Proving Temple's hypothesis for ¹Σ⁺, ³Σ⁺ and ³Π in BLiH⁷⁺ (line, R = 1.5 bohr)

Two electrons move in the continuum around fixed nuclei: B, H and Li lie on a line in that order, with spacing R, where R = 1.5. In atomic units Ĥ = h₁ + h₂ + 1/r₁₂, with h = −∇²/2 − 5/r_B − 1/r_H − 3/r_Li. Energies omit the nuclear repulsion, 3/1.5 + 5/1.5 + 15/3 ≈ 10.333. The point group is C∞v, of whose rotations about the z axis only multiples of 45° are used to sort the states. In each of the sectors ¹Σ⁺ (totally symmetric), ³Σ⁺ and ³Π (transforming like x), the levels are E₀ ≤ E₁ ≤ …, with each multiplet counted once. How much repulsion must a bound on E₁ keep for Temple's inequality to bound E₀?

Bounds are rounded outwards (lower ones and ρ down, upper ones up). Gaps and widths come from the printed numbers, and the gaps are rounded up.

For a normalized ψ of K symmetrized correlated Gaussians, λ = ⟨Ĥ⟩ is an upper bound and r = (Ĥ − λ)ψ is the residual. If λ < ρ ≤ E₁, then (Ĥ − E₀)(Ĥ − ρ) ≥ 0, which gives Temple's E₀ ≥ λ − ‖r‖²/(ρ − λ). Even with half its kinetic energy, h is certified to stay above −32. So with T the electrons' kinetic energy and any s > 0, Ĥ + c ≥ (T + s)/2 for c = 64 + s/2. Dividing the product by Ĥ + c discounts the residual's short wavelengths, and gives the weighted bound E₀ ≥ λ − μ(ρ + c)/(ρ − λ) for a certified μ ≥ 2⟨r|(T + s)⁻¹|r⟩. Both norms are rounded up far enough to cover the rounding of λ.

The states of h below −2.04 are counted by the eigenvalues above 1 of its Birman–Schwinger kernel. Expanding that in 1950 Sturmians, with a bound on the rest, shows that eigenvalue number 25 is at most 0.97, so there are only 24: 10×σ + 5×π + 2×δ. Gaussian orbitals |i⟩ approximate those, and 5×σ + π more, marked °, allow for correlation. Bounds on their residuals prove h ≥ Σ eᵢ|i⟩⟨i| − 2.04(1 − P), where P projects on all 31. These are the main ones used below, with their radius about the centre of charge, their mean inverse distance from each kind of centre (which shows where they sit) and their e:

orbital | √⟨r²⟩ | ⟨1/r_B⟩ | ⟨1/r_H⟩ | ⟨1/r_Li⟩ | e
1σ | 1.21 | 5.00 | 0.67 | 0.33 | −14.175
2σ | 1.85 | 0.35 | 0.72 | 2.92 | −6.875
3σ | 0.990 | 1.05 | 1.35 | 0.58 | −5.564
1π | 1.48 | 1.25 | 0.65 | 0.35 | −4.749
4σ | 2.0 | 1.30 | 0.48 | 0.28 | −4.436
5σ | 1.4 | 0.88 | 1.14 | 0.80 | −3.978
2π | 1.8 | 0.52 | 0.73 | 0.69 | −3.517
6σ | 2.2 | 0.48 | 0.68 | 0.54 | −3.055
3π | 2.1 | 0.54 | 0.59 | 0.65 | −2.797
7σ | 2.7 | 0.39 | 0.51 | 0.74 | −2.748
4π | 2.7 | 0.60 | 0.43 | 0.29 | −2.557
9σ | 2.3 | 0.61 | 0.66 | 0.66 | −2.226
5π | 3.1 | 0.38 | 0.45 | 0.40 | −2.091
12σ° | 2.2 | 0.58 | 0.71 | 1.42 | −1.063
6π° | 1.7 | 2.31 | 0.61 | 0.34 | −0.874
13σ° | 1.8 | 1.85 | 0.68 | 1.42 | −0.323

Without repulsion a configuration has its bare energy, the sum of its e. A state with an electron outside P is only known to lie above −14.175 − 2.04 = −16.215, a ceiling on every bound from these orbitals. Bazley's projection restores part of the repulsion: by Cauchy–Schwarz, 1/r₁₂ is at least the operator that is (Q r₁₂ Q)⁻¹ on a set Q of configurations and 0 elsewhere, so that replacement lowers every level. A bound is set either by an eigenvalue of the matrix inside Q or by something left outside. Q starts from the lowest two configurations. Each later step adds the lowest one outside if that holds the bound down, and otherwise the one that gains most at that step. The first few give a certificate: with their bare energies D on a diagonal and a rounded matrix M ≥ Q r₁₂ Q, completing squares in D + M⁻¹ − x leaves as many negative ones as there are eigenvalues below x. That is done with the exact M⁻¹ and shown rounded, without terms under 0.0005, and rounding M and x can leave it a little below the table's row for the same configurations. The conclusions use each table's last row, and not these short certificates. Each table also shows how far below λ the two bounds on E₀ fall with that ρ, rounded up.

¹Σ⁺ has 15·16/2 (σ⊗σ) + 6·7/2 (π⊗π) + 2·3/2 (δ⊗δ) = 144 configurations. With K = 128 (5.8 s), λ = −25.3707876, ‖r‖² = 2.98, s = 20, c = 74 and μ = 1.33×10⁻⁶.

added to Q | its bare energy | ρ set by | ρ | ρ − λ | Temple gap | weighted gap
nothing |  | 1σ 2σ | −21.050 | 4.3207876 | 0.690 | 0.0000163
(1σ)² | −14.175 − 14.175 = −28.350 | 1σ 2σ | −21.050 | 4.3207876 | 0.690 | 0.0000163
1σ 2σ | −14.175 − 6.875 = −21.050 | Q's matrix | −20.713 | 4.6577876 | 0.640 | 0.0000153
1σ 3σ | −14.175 − 5.564 = −19.739 | Q's matrix | −20.711 | 4.6597876 | 0.640 | 0.0000153
1σ 5σ | −14.175 − 3.978 = −18.153 | Q's matrix | −20.710 | 4.6607876 | 0.640 | 0.0000153
1σ 7σ | −14.175 − 2.748 = −16.923 | Q's matrix | −20.709 | 4.6617876 | 0.640 | 0.0000153
1σ 12σ° | −14.175 − 1.063 = −15.238 | Q's matrix | −20.709 | 4.6617876 | 0.640 | 0.0000153
all 144 |  | Q's matrix | −20.706 | 4.6647876 | 0.639 | 0.0000152

Dropping the repulsion already gives ρ > λ. For the first three, with x = −20.711:

rows of M | rows of M⁻¹, to four decimals | diagonal of D + M⁻¹ − x
0.439  −0.005  −0.073 | 2.2998  0.0134  0.1307 | −5.3392
−0.005  2.965  −0.216 | 0.0134  0.3415  0.0572 | 0.0025
−0.073  −0.216  1.307 | 0.1307  0.0572  0.7819 | 1.7539

The quadratic form is about −5.339(v₁ − 0.003v₂ − 0.024v₃)² + 1.757(v₃ + 0.033v₂)² + 0.0006v₂². Outside Q nothing is below 1σ 4σ at −18.611, so E₁ ≥ −20.711.

³Σ⁺ has 15·14/2 (σ⊗σ) + 6·5/2 (π⊗π) + 2·1/2 (δ⊗δ) = 121 configurations. With K = 256 (24 s), λ = −20.6981652, ‖r‖² = 1.98, s = 20, c = 74 and μ = 1.85×10⁻⁶.

added to Q | its bare energy | ρ set by | ρ | ρ − λ | Temple gap | weighted gap
nothing |  | 1σ 3σ | −19.739 | 0.9591652 | 2.07 | 0.0001047
1σ 2σ | −14.175 − 6.875 = −21.050 | 1σ 3σ | −19.739 | 0.9591652 | 2.07 | 0.0001047
1σ 3σ | −14.175 − 5.564 = −19.739 | Q's matrix | −18.979 | 1.7191652 | 1.16 | 0.0000593
1σ 5σ | −14.175 − 3.978 = −18.153 | Q's matrix | −18.944 | 1.7541652 | 1.13 | 0.0000581
1σ 9σ | −14.175 − 2.226 = −16.401 | Q's matrix | −18.941 | 1.7571652 | 1.13 | 0.0000580
1σ 6σ | −14.175 − 3.055 = −17.230 | Q's matrix | −18.937 | 1.7611652 | 1.13 | 0.0000579
1σ 13σ° | −14.175 − 0.323 = −14.498 | Q's matrix | −18.934 | 1.7641652 | 1.13 | 0.0000578
all 121 |  | Q's matrix | −18.901 | 1.7971652 | 1.11 | 0.0000568

Dropping the repulsion already gives ρ > λ. For the first three, with x = −18.946:

rows of M | rows of M⁻¹, to four decimals | diagonal of D + M⁻¹ − x
2.965  −0.215  0.186 | 0.3422  0.0473  −0.0242 | −1.7618
−0.215  1.335  −0.433 | 0.0473  0.8195  0.1936 | 0.0265
0.186  −0.433  1.787 | −0.0242  0.1936  0.6090 | 1.4020

The quadratic form is about −1.762(v₁ − 0.027v₂ + 0.014v₃)² + 1.402(v₃ + 0.138v₂)² + 0.0012v₂². Outside Q nothing is below 1σ 4σ at −18.611, so E₁ ≥ −18.946, against the table's −18.944.

³Π has 15·6 (σ⊗π) + 6·2 (π⊗δ) = 102 configurations. With K = 256 (34 s), λ = −17.87283, ‖r‖² = 3.46, s = 20, c = 74 and μ = 2.32×10⁻⁵. This ψ also reaches ³Φ, which Bazley's bound puts above −16.215.

added to Q | its bare energy | ρ set by | ρ | ρ − λ | Temple gap | weighted gap
nothing |  | 1σ 2π | −17.692 | 0.18083 | 19.2 | 0.00723
1σ 1π | −14.175 − 4.749 = −18.924 | 1σ 2π | −17.692 | 0.18083 | 19.2 | 0.00723
1σ 2π | −14.175 − 3.517 = −17.692 | Q's matrix | −17.255 | 0.61783 | 5.61 | 0.00214
1σ 3π | −14.175 − 2.797 = −16.972 | Q's matrix | −17.240 | 0.63283 | 5.47 | 0.00209
1σ 6π° | −14.175 − 0.874 = −15.049 | Q's matrix | −17.234 | 0.63883 | 5.42 | 0.00207
1σ 5π | −14.175 − 2.091 = −16.266 | Q's matrix | −17.228 | 0.64483 | 5.37 | 0.00205
1σ 4π | −14.175 − 2.557 = −16.732 | Q's matrix | −17.227 | 0.64583 | 5.36 | 0.00204
all 102 |  | Q's matrix | −17.221 | 0.65183 | 5.31 | 0.00203

Dropping the repulsion already gives ρ > λ. For the first three, with x = −17.241:

rows of M | rows of M⁻¹, to four decimals | diagonal of D + M⁻¹ − x
1.078  −0.232  −0.094 | 0.9570  0.1101  0.0648 | −0.7260
−0.232  2.400  −0.651 | 0.1101  0.4611  0.1244 | 0.0101
−0.094  −0.651  2.495 | 0.0648  0.1244  0.4357 | 0.7047

The quadratic form is about −0.726(v₁ − 0.152v₂ − 0.089v₃)² + 0.710(v₃ + 0.189v₂)² + 0.0014v₂². Outside Q nothing is below 1σ 4π at −16.732, so E₁ ≥ −17.241, against the table's −17.240.

Below, E₀ is enclosed by λ and the smallest gap. Separate Ritz calculations bound E₁ from above. The width of E₀'s enclosure is given relative to the ionization energy (the ion's ground energy, from a separate trial function, less this level's upper bound: −14.169 + 25.370 = 11.201 for ¹Σ⁺, −14.169 + 20.698 = 6.529 for ³Σ⁺, −14.169 + 17.872 = 3.703 for ³Π).

sector | leading configurations of E₀ → E₁ (uncertified) | E₀ | width | E₁ | E₁ − E₀
¹Σ⁺ | (1σ)² (99%) → 1σ 2σ (over 99%) | [−25.3708028, −25.3707876] | 0.00014% | [−20.706, −20.698] | [4.664, 4.673]
³Σ⁺ | 1σ 2σ (over 99%) → 1σ 3σ (96%) | [−20.6982220, −20.6981652] | 0.00087% | [−18.901, −18.882] | [1.797, 1.817]
³Π | 1σ 1π (94%) → 1σ 2π (90%) | [−17.87486, −17.87283] | 0.055% | [−17.221, −17.201] | [0.651, 0.674]

The second Ritz value of ψ's Gaussians, −19.461 in ¹Σ⁺, is above E₁ and would be a false ρ. The lowest triplet is ³Σ⁺, as the same methods give ³Π ≥ −17.87486, ³Δ ≥ −16.489 and at least −16.215 in every other sector.